Two qubits with antisymmetric exchange, and one mode with anisotropic coupling

With Pauli matrices X, Y, Z and an untruncated oscillator a, in units of a's quantum,
H = Z₁ + Z₂ − 0.5(X₁Z₂ − Z₁X₂) + a†a + [(0.6(X₁ + X₂) − 0.3i(Y₁ + Y₂))a† + h.c.].
Bound the ground energy E from below, by sums of squares and by constraints on the ground state's moments.

Bounds are rounded outwards (lower ones down, upper ones up). Gaps and percentages come from the printed numbers, unless stated otherwise.

H is real. A Ritz state with up to 10 quanta gives E ≤ −2.40514006, which is S ≈ 0.169 below the uncoupled level at −2.236. Dropping the square A†A with A = 0.6(X₁ + X₂) − 0.3i(Y₁ + Y₂) + a leaves −0.9 + 0.64(Z₁ + Z₂) − 0.72X₁X₂ − 0.5(X₁Z₂ − Z₁X₂) − 0.18Y₁Y₂, so E ≥ −2.5704, a gap of 0.98 S.

Any other squares A†A may be dropped too, if what remains acts on the qubits alone. Letting A combine a, a† and qubit operators of the same symmetry gives −2.4188, closing 92% of that gap. Further terms in A, the best pair first, with the runners-up in brackets:
X₁X₂a and X₁X₂a†: −2.4101, 97% closed (in their place, the pair with Y₁Y₂a would reach about −2.4122 and that with Z₁Z₂a −2.4124).
Y₁Y₂a and Y₁Y₂a†: −2.4084, 98% closed (in their place, the pair with Z₁Z₂a would reach about −2.4084 and that with X₁a −2.4089).
Z₁Z₂a and Z₁Z₂a†: −2.40548, 99.8% closed (in their place, the pair with Z₁a would reach about −2.40804 and that with Z₂a −2.40804).

Pruned and rounded, such a certificate is H = R + Σ Qᵢⱼvᵢ†vⱼ, with Q positive semidefinite and given by its lower triangle:
v = (X₁, iY₁, Z₁, X₂, iY₂, Z₂, iX₁Y₂, iY₁X₂, a, a†),
Q = [0.488; −0.303, 0.194; 0.012, 0.004, 0.062; 0.321, −0.193, 0.077, 0.488; −0.193, 0.118, −0.039, −0.303, 0.194; −0.077, 0.039, −0.035, −0.012, −0.004, 0.062; 0.158, −0.086, 0.065, 0.158, −0.086, −0.065, 0.117; −0.158, 0.086, −0.065, −0.158, 0.086, 0.065, −0.115, 0.117; 0.515, −0.342, −0.052, 0.515, −0.342, 0.052, 0.081, −0.081, 0.938; 0.085, −0.042, 0.052, 0.085, −0.042, −0.052, 0.081, −0.081, 0, 0.062].
Expanding reproduces H's terms with oscillators, here up to adjoints:
X₁a: 0.515 + 0.085 = 0.6
iY₁a: 0.342 − 0.042 = 0.3
X₂a: 0.515 + 0.085 = 0.6
iY₂a: 0.342 − 0.042 = 0.3
a†a: 0.938 + 0.062 = 1
Z₁a: −0.052 + 0.052 = 0
Z₂a: 0.052 − 0.052 = 0
iX₁Y₂a: −0.081 + 0.081 = 0
iY₁X₂a: 0.081 − 0.081 = 0
What remains is R = −1.784 + 0.164(X₁ − X₂) + 0.394(Z₁ + Z₂) − 0.382X₁X₂ − 0.03(X₁Z₂ − Z₁X₂) + 0.024Y₁Y₂ + 0.3Z₁Z₂, whose lowest eigenvalue gives E ≥ −2.443. This short version closes 77% of the first gap.

Allowing every A that is linear in the oscillator is the same as minimizing ⟨H⟩ over moments of degree 2 with all ⟨A†A⟩ ≥ 0, and gives −2.405187. An eigenstate also has ⟨[H, O]⟩ = 0, which that optimum violates. Of the most violated cases, these four gain most, with shares from unrounded bounds:
[H, X₂a] = −0.6 − 0.3Z₂ − 0.6X₁X₂ + 0.3iY₁X₂ − X₂a + 2iY₂a − iX₁Y₂a + 0.6(Z₂a² − Z₂a†a) has the mean 4.1e-4. Imposed alone, it closes under 1% of what is left.
[H, X₁a] = −0.6 − 0.3Z₁ − 0.6X₁X₂ + 0.3iX₁Y₂ − X₁a + 2iY₁a + iY₁X₂a + 0.6(Z₁a² − Z₁a†a) has the mean 4.1e-4. Imposed alone, it closes under 1% of what is left.
[H, X₁Z₂a] = −0.6Z₂ + 0.3(X₁X₂ − Z₁Z₂) − 0.6iX₁Y₂ − X₁Z₂a + 2iY₁Z₂a − 0.6(X₁X₂a² − X₁X₂a†a − Z₁Z₂a² + Z₁Z₂a†a) − 1.2i(X₁Y₂a² + X₁Y₂a†a) has the mean −2.0e-4. Imposed alone, it closes under 1% of what is left.
[H, Z₁X₂a] = −0.6Z₁ + 0.3(X₁X₂ − Z₁Z₂) − 0.6iY₁X₂ − Z₁X₂a + 2iZ₁Y₂a − 0.6(X₁X₂a² − X₁X₂a†a − Z₁Z₂a² + Z₁Z₂a†a) − 1.2i(Y₁X₂a² + Y₁X₂a†a) has the mean −2.0e-4. Imposed alone, it closes under 1% of what is left.
A ground state has ⟨O†[H, O]⟩ ≥ 0 as well, since O cannot lower its energy. One case limits the fourth moment:
O = a²: ⟨1.2(X₁a†²a + X₂a†²a) − 0.6i(Y₁a†²a + Y₂a†²a) + 2a†²a²⟩ ≤ 0.

In the table O runs over the products whose commutator fits the degree, and ⟨Oᵢ†[H, Oⱼ]⟩ is a positive matrix.
constraints | moments | lower bound | gap/S | time
degree 2: squares | 51 | −2.405187 | 2.8e-4 | 10 ms
and [H, O] | 51 | −2.405184 | 2.6e-4 | 20 ms
and O†[H, O] | 51 | −2.405184 | 2.6e-4 | 40 ms
degree 4: squares alone | 125 | −2.405187 | 2.8e-4 | 40 ms
and O†[H, O] for O = a² | 125 | −2.4051414 | 7.9e-6 | 30 ms
and [H, O] | 125 | −2.40514070 | 3.8e-6 | 40 ms
and O†[H, O] | 125 | −2.40514008 | 1.2e-7 | 0.2 s
Squares of degree 4 alone gain nothing, as their quartic terms cannot cancel. The solver's residuals are bounded with the ground state's ‖aᵏψ‖ ≤ 1.8ᵏ, which follows from taking those powers for O. Maximizing ⟨H⟩ under the last row's constraints gives E ≤ −2.4051400 with no trial state.

With ⟨H⟩ held below the Ritz bound, the sixth row encloses these moments of the equal mixture of ground states:
moment | first row's optimum (uncertified) | proved
⟨Z₁⟩ | −0.754 | [−0.7542, −0.7540]
⟨Z₂⟩ | −0.754 | [−0.7542, −0.7540]
⟨X₁Z₂⟩ | 0.421 | [0.4211, 0.4214]
⟨Z₁X₂⟩ | −0.421 | [−0.4214, −0.4211]
⟨X₁a⟩ | −0.392 | [−0.3918, −0.3916]
⟨iY₁a⟩ | 0.109 | [0.1090, 0.1091]
⟨X₂a⟩ | −0.392 | [−0.3918, −0.3916]
⟨iY₂a⟩ | 0.109 | [0.1090, 0.1091]
⟨a²⟩ | 0.536 | [0.5354, 0.5356]